Order of two Bloch levels at Γ in a tetragonal lattice with space group P4₂/nbc

A particle in the infinite continuum has H = −∇² + V, with

V = −0.6 C₁ + 0.4 C₂
C₁ = sin 2x cos y sin z + cos x sin 2y sin z
C₂ = cos 2x cos 3z − cos 2y cos 3z

The coordinates are the phases bᵢ·r of the cell's reciprocal basis, so ∇² = ∂x² + ∂y² + 0.25∂z², with energies in units of ħ²b₁²/2m. Reciprocal vectors G = (h, j, l) have integer entries, and |G|² = h² + j² + 0.25l².

At Bloch vector k = (0, 0, 0), sector A is even under (x, y, z) → (−x, y + π, z) and (−x, −y, −z), and odd under (−y, −x, z + π). Sector B is even under (−x, y + π, z) and (−y, x + π, −z + π), and odd under (−y, −x, z + π). Bound their lowest levels, E_A and E_B, and Δ = E_B − E_A.

Bounds are rounded outwards (lower ones down, upper ones up), and each term in a sum's upper bound is rounded up. Percentages and bounds on Δ come from the printed numbers.

Term by term V ≥ −(0.6×2 + 0.4×2) = −2, and subdividing the cell proves V ≥ v = −1.13.

Sector A has symmetrized waves of kinetic energy 0.25, 2.25, 2.25, …, of which four are needed.

function | kinetic energy t | mean square
f₁ = cos z | 0.25 | 1/2
f₂ = cos 2x cos 2z − cos 2y cos 2z | 5 | 1/2
f₃ = sin 2x cos y sin 2z + cos x sin 2y sin 2z | 6 | 1/4
f₄ = cos 2x cos 4z − cos 2y cos 4z | 8 | 1/2

C₁f₁ = (1/2) f₃
C₂f₁ = (1/2) f₂ + (1/2) f₄
Vf₁ = 0.2 f₂ − 0.3 f₃ + 0.2 f₄

So f₁ has energy θ = 0.25, and squared couplings (after normalization) w₂ = 0.2² = 0.04, w₃ = 0.3²/2 = 0.045 and w₄ = 0.2² = 0.04. Orthogonal to f₁, H ≥ t + v ≥ 2.25 − 1.13 = 1.12. By the Schur complement, any E below 1.12 with Σ w/(t + v − E) ≤ θ − E is a lower bound. At E = 0.223 the sum is 0.04/3.647 + 0.045/4.647 + 0.04/6.647 ≤ 0.0110 + 0.0097 + 0.0061 = 0.0268, and θ − E = 0.027, so E_A ≥ 0.223. Temple's inequality, with variance Σw = 0.125 and the second level at least 1.12, gives 0.25 − 0.125/0.87 ≥ 0.106. V averages 0 in f₂, so f₁ + u f₂ has energy (0.25 + 0.4 u + 5 u²)/(1 + u²), and u = −0.042 gives E_A ≤ 0.242.

Sector B starts at t = 0.25, 2.25, 2.25, …, of which five are needed.

function | t | mean square
g₁ = sin z | 0.25 | 1/2
g₂ = sin 2x cos y + cos x sin 2y | 5 | 1/2
g₃ = cos 2x sin 2z − cos 2y sin 2z | 5 | 1/2
g₄ = sin 2x cos y cos 2z + cos x sin 2y cos 2z | 6 | 1/4
g₅ = cos 2x sin 4z − cos 2y sin 4z | 8 | 1/2

C₁g₁ = (1/2) g₂ − (1/2) g₄
C₂g₁ = −(1/2) g₃ + (1/2) g₅
Vg₁ = −0.3 g₂ − 0.2 g₃ + 0.3 g₄ + 0.2 g₅

Here θ = 0.25, and w₂ = 0.3² = 0.09, w₃ = 0.2² = 0.04, w₄ = 0.3²/2 = 0.045 and w₅ = 0.2² = 0.04. E must stay below 2.25 − 1.13 = 1.12. At E = 0.198 the sum is 0.13/3.672 + 0.045/4.672 + 0.04/6.672 ≤ 0.0355 + 0.0097 + 0.0060 = 0.0512, and θ − E = 0.052, so E_B ≥ 0.198. Temple's inequality, with variance Σw = 0.215, gives 0.25 − 0.215/0.87 ≥ 0.002. V averages 0 in g₂, so g₁ + u g₂ has energy (0.25 − 0.6 u + 5 u²)/(1 + u²), and u = 0.063 gives E_B ≤ 0.232.

So far −0.044 ≤ Δ ≤ 0.009, which leaves the order open. Now let P project on a sector's n functions of least kinetic energy, listed above or not. Ritz's upper bound ignores the rest. Schur's lower bound keeps the couplings to them, but lowers V to −1.13 among them. Aronszajn's lowers W = V + 1.13 ≥ 0 to WP(PWP)⁻¹PW, and also bounds the second level, which Temple's inequality needs.

sector | n | Ritz (upper) | Schur | Aronszajn | Temple | (upper − best lower)/splitting | time
A | 1 | 0.250 | 0.223 | 0.223 | 0.106 | 142% | 5 ms
A | 3 | 0.250 | 0.223 | 0.223 | 0.183 | 142% | 4 ms
A | 7 | 0.242 | 0.225 | 0.226 | 0.197 | 84% | 4 ms
A | 16 | 0.228576 | 0.228536 | 0.228536 | 0.228296 | 0.21% | 5 ms
A | 36 | 0.228554 | 0.228538 | 0.228538 | 0.228416 | 0.084% | 8 ms
A | 80 | 0.22853929 | 0.22853927 | 0.22853927 | 0.22853916 | 0.00011% | 19 ms
B | 1 | 0.250 | 0.198 | 0.201 | 0.002 | 259% | 5 ms
B | 3 | 0.250 | 0.198 | 0.201 | 0.140 | 259% | 5 ms
B | 7 | 0.223 | 0.206 | 0.207 | 0.179 | 84% | 5 ms
B | 16 | 0.20971 | 0.20957 | 0.20958 | 0.20888 | 0.69% | 8 ms
B | 38 | 0.209631 | 0.209587 | 0.209587 | 0.209250 | 0.23% | 10 ms
B | 84 | 0.20958993 | 0.20958990 | 0.20958990 | 0.20958955 | 0.00016% | 22 ms

Hence −0.01894939 ≤ Δ ≤ −0.01894934, and B is lower. Among all the levels at this k (uncertified), E_A is band 3 and E_B is band 2.

First-order perturbation theory gives Δ = 0, missing the splitting. Second order gives 0.25 − 0.04/4.75 − 0.045/5.75 − 0.04/7.75 ≈ 0.228592 for A, which is provably too high, by about 0.28% of |Δ|. For B it gives 0.25 − 0.13/4.75 − 0.045/5.75 − 0.04/7.75 ≈ 0.209644, which is provably too high, by about 0.29% of |Δ|.

Against E_B ≈ 0.20959, at n = 7 the Ritz value, 0.22273, is 0.01314 too high and the Schur bound, 0.20690, is 0.00269 too low. The omitted part of the state has mean kinetic energy 6.7 and mean potential −0.1 (uncertified), where the bound assumes −1.13. Giving every omitted function the least of their kinetic energies, 5.25, makes the Schur bound 0.20068, which multiplies its error by 3.3. Using the floor −2 instead makes the Schur bound 0.20375, which multiplies its error by 2.2.